Casimir bounds for spins 5/2 on a pentagonal trapezohedron

All 12 sites have spin s = 5/2. H = Σ J Sᵢ·Sⱼ over 20 bonds:
J = 3 on 1–2, 1–10, 2–3, 3–4, 4–5, 5–6, 6–7, 7–8, 8–9, 9–10
J = 2 on 1–11, 2–12, 3–11, 4–12, 5–11, 6–12, 7–11, 8–12, 9–11, 10–12
Bound E₀, the lowest of its 2.2×10⁹ energies, by splitting H into solvable pieces.

Bounds are rounded outwards (lower ones down, upper ones up). Gaps, the slack and its shares come from the printed numbers.

If H is a sum of pieces, E₀ is at least the sum of their lowest eigenvalues. S(A) sums the spins on the sites A, so S(A)² = Σ s(s+1) + 2Σ Sᵢ·Sⱼ. Two such spins of sizes a and b, coupled to c (written a ⊗ b → c), have S(A)·S(B) = [c(c+1) − a(a+1) − b(b+1)]/2. Images are under the 20 symmetries generated by (2 10)(3 9)(4 8)(5 7) and (1 2 3 4 5 6 7 8 9 10)(11 12).

Minimizing each bond, E₀ ≥ −10×3×(5/2)×(5/2 + 1) − 10×2×(5/2)×(5/2 + 1) = −437.5. That would need S₁₁·S(1,3,5,7,9) = −5×8.75 = −43.75, below its minimum −33.75.

A star is a site with some of its neighbours. A linear program shares the couplings among stars:
  0.5 S₁₁·S(1,3,5,7,9) ≥ −0.5×(5/2)×(25/2 + 1) = −16.875; likewise S₁₂·S(2,4,6,8,10)
  1.5 S₁·S(2,10,11) ≥ −1.5×(5/2)×(15/2 + 1) = −31.875 [10 images]
Pairs in several pieces get their full J: 2×1.5 = 3 on 1–2; 1.5 + 0.5 = 2 on 1–11 (and pairs equivalent by symmetry). So E₀ ≥ −2×16.875 − 10×31.875 = −352.5. Bicliques such as S(1,3)·S(2,11) gain nothing.

Any state's mean energy bounds E₀ from above. A collinear state with 2, 4, 6, 8, 10, 11 down satisfies every bond and gives −10×18.75 − 10×12.5 = −312.5. In a coupled state Sᵢ acts as gᵢS(A) (projection theorem), with g = 1 at first. Joining A to B adds the energy K times the product S(A)·S(B), where K = Σ J gᵢgⱼ over the bonds between them:
  Align S(1,3,5,7,9) to 25/2: g = 1/5.
  Align S(2,4,6,8,10) to 25/2: g = 1/5.
  S(2,4,6,8,10) with S₁₂, 25/2 ⊗ 5/2 → 10: product (110 − 168.75 − 8.75)/2 = −33.75, K = 5×2×(1/5) = 2, energy −67.5; g scales by (168.75 − 33.75)/110 = 27/22 and −5/22.
  S(2,4,6,8,10,12) with S₁₁, 10 ⊗ 5/2 → 25/2: product (168.75 − 110 − 8.75)/2 = 25, K = 0, energy 0; g scales by (110 + 25)/168.75 = 4/5 and 1/5.
  S(1,3,5,7,9) with S(2,4,6,8,10,11,12), 25/2 ⊗ 25/2 → 0: product (0 − 168.75 − 168.75)/2 = −168.75, K = 10×3×(54/275)×(1/5) + 5×2×(1/5)×(1/5) = 434/275, energy −5859/22.
So E₀ ≤ −67.5 − 5859/22 = −3672/11, with S = 0.

method | certified E₀ | relative gap to −343.85
20 bonds | ≥ −437.50 | 27%
+ 92 stars | ≥ −352.50 | 2.5%
+ 10 bicliques | ≥ −352.50 | 2.5%
+ mixtures of S(A)², S(B)², S(A)·S(B) on pairs, ≤ 6 connected sites, stars or bicliques (<0.1 s) | ≥ −352.50 | 2.5%
SDP, ⟨O†O⟩ ≥ 0 for O linear in the spins (8 moments, <0.1 s) | ≥ −437.51 | 27%
SDP, O quadratic (155 moments, 0.1 s) | ≥ −344.23 | 0.11%
collinear | ≤ −312.50 | 9.1%
coupled | ≤ −333.81 | 2.9%
matrix-product state (80 multiplets kept, S = 0, 2 s) | ≤ −343.85 | 0

Uncertified ⟨Sᵢ·Sⱼ⟩, averaged over images, in the matrix-product state (coupled state in brackets): −7.07 (−6.63) on 1–2, −6.59 (−6.75) on 1–11. The last split's slack, −343.85 + 352.5 = 8.65, divides among its pieces by how far their means in that state (from unrounded correlations) exceed their minima:
piece | mean | minimum | share with images
1.5 S₁·S(2,10,11) | −31.09 | −31.875 | 91%
0.5 S₁₁·S(1,3,5,7,9) | −16.48 | −16.875 | 9%